Inner projections for two electrons on a 4-sphere

Two electrons on the surface of a 4-sphere in ℝ⁵ have H = −½(∇₁² + ∇₂²) + V, with V = 20/r along the chord r, for unit radius. For a radius of 20 bohr the energy is E/400 hartree. E is the lowest level of symmetry ¹D°, whose states are functions of r times (x₁y₂ − x₂y₁)(z₁ − z₂) + (x₁z₂ − x₂z₁)(y₁ − y₂).

Bounds are rounded outwards (lower ones down, upper ones up). Gaps come from the printed numbers.

Write the state as f(r) times the free state with orbital momenta 1 and 2. On f, H = 7 + K + V, and means ⟨…⟩ have the weight r⁷(4 − r²)² on [0, 2]. Here Krᵏ = ¼k(k + 12) rᵏ − k(k + 6) rᵏ⁻², so Kr = −7/r + (13/4)r and Kr² = −16 + 7r². Its levels are 0, 7, 16, 27, … ⟨Krᵏ⟩ = 0 and ⟨r⟩ = 640/429 give ⟨r⁻¹⟩ = 160/231, ⟨r²⟩ = 16/7, ⟨r³⟩ = 512/143, ⟨r⁴⟩ = 40/7 and ⟨r⁵⟩ = 2048/221.

Schwarz's inequality gives V ≥ |g⟩⟨g|/⟨g²/V⟩ for any g. Choosing g = (K − ε)f makes this weaker repulsion solvable: it lifts as many of K's levels above ε as the quadratic form G = ⟨fg⟩ + ⟨g²/V⟩ has negative directions. Try f = 1 + (20/7)r, with Kf = −20/r + (65/7)r and 1/V = r/20:
⟨f²⟩ = ⟨1 + (40/7)r + (400/49)r²⟩ = 1 + 25600/3003 + 6400/343 = 4147147/147147
⟨f Kf⟩ = ⟨−20/r − 400/7 + (65/7)r + (1300/49)r²⟩ = −3200/231 − 400/7 + 3200/231 + 20800/343 = 1200/343
⟨rf²⟩ = ⟨r + (40/7)r² + (400/49)r³⟩ = 640/429 + 640/49 + 204800/7007 = 920320/21021
⟨rf Kf⟩ = ⟨−20 − (400/7)r + (65/7)r² + (1300/49)r³⟩ = −20 − 256000/3003 + 1040/49 + 51200/539 = 230540/21021
⟨r(Kf)²⟩ = ⟨400/r − (2600/7)r + (4225/49)r³⟩ = 64000/231 − 128000/231 + 166400/539 = 51200/1617.
So G ≈ 5.08172 − 29.2804ε + 2.18905ε², negative from 0.176 to 13.200. K's next level is 7, so this proves only E − 7 ≥ 7. This f has the exact cusp, so (K + V)f = 400/7 + (65/7)r, with mean 13.31277 and variance 1.79. Temple's bound would need a mean below the free level 7.

At ε = 13.124, two levels must be lifted:
f = 1 + 0.54r − 0.74r²
g = −3.78/r − 1.284 − 5.33196r + 4.53176r²
⟨fg⟩ ≈ −1.084
⟨g²/V⟩ ≈ 0.4737;
f = 1 − 0.78r + 2.6r²
g = 5.46/r − 54.724 + 7.70172r − 15.9224r²
⟨fg⟩ ≈ −454.59470
⟨g²/V⟩ ≈ 454.59116.
G ≈ [[−0.6103, 0.000889], [0.000889, −0.00354]] is negative definite, so E − 7 ≥ 13.124. Bazley's projection on 1, 2, 4, 8 and 16 of K's eigenfunctions gives 7.000, 13.12403, 13.1242103, 13.12421827 and 13.124218759.

Building f from the first n of 1, r, r², …, with Rayleigh–Ritz in the same, encloses E − 7. Gaps are relative to V's shift of this level, about 13.1.
n | lower | upper | gap | time
2 | 13.118 | 13.151 | 0.25% | 10 ms
3 | 13.12409 | 13.12441 | 0.0024% | 10 ms
4 | 13.12421867 | 13.12421884 | 1.3×10⁻⁶% | 10 ms
6 | 13.12421876954 | 13.12421876955 | 7.6×10⁻¹¹% | 20 ms
So 20.12421876954 ≤ E ≤ 20.12421876955.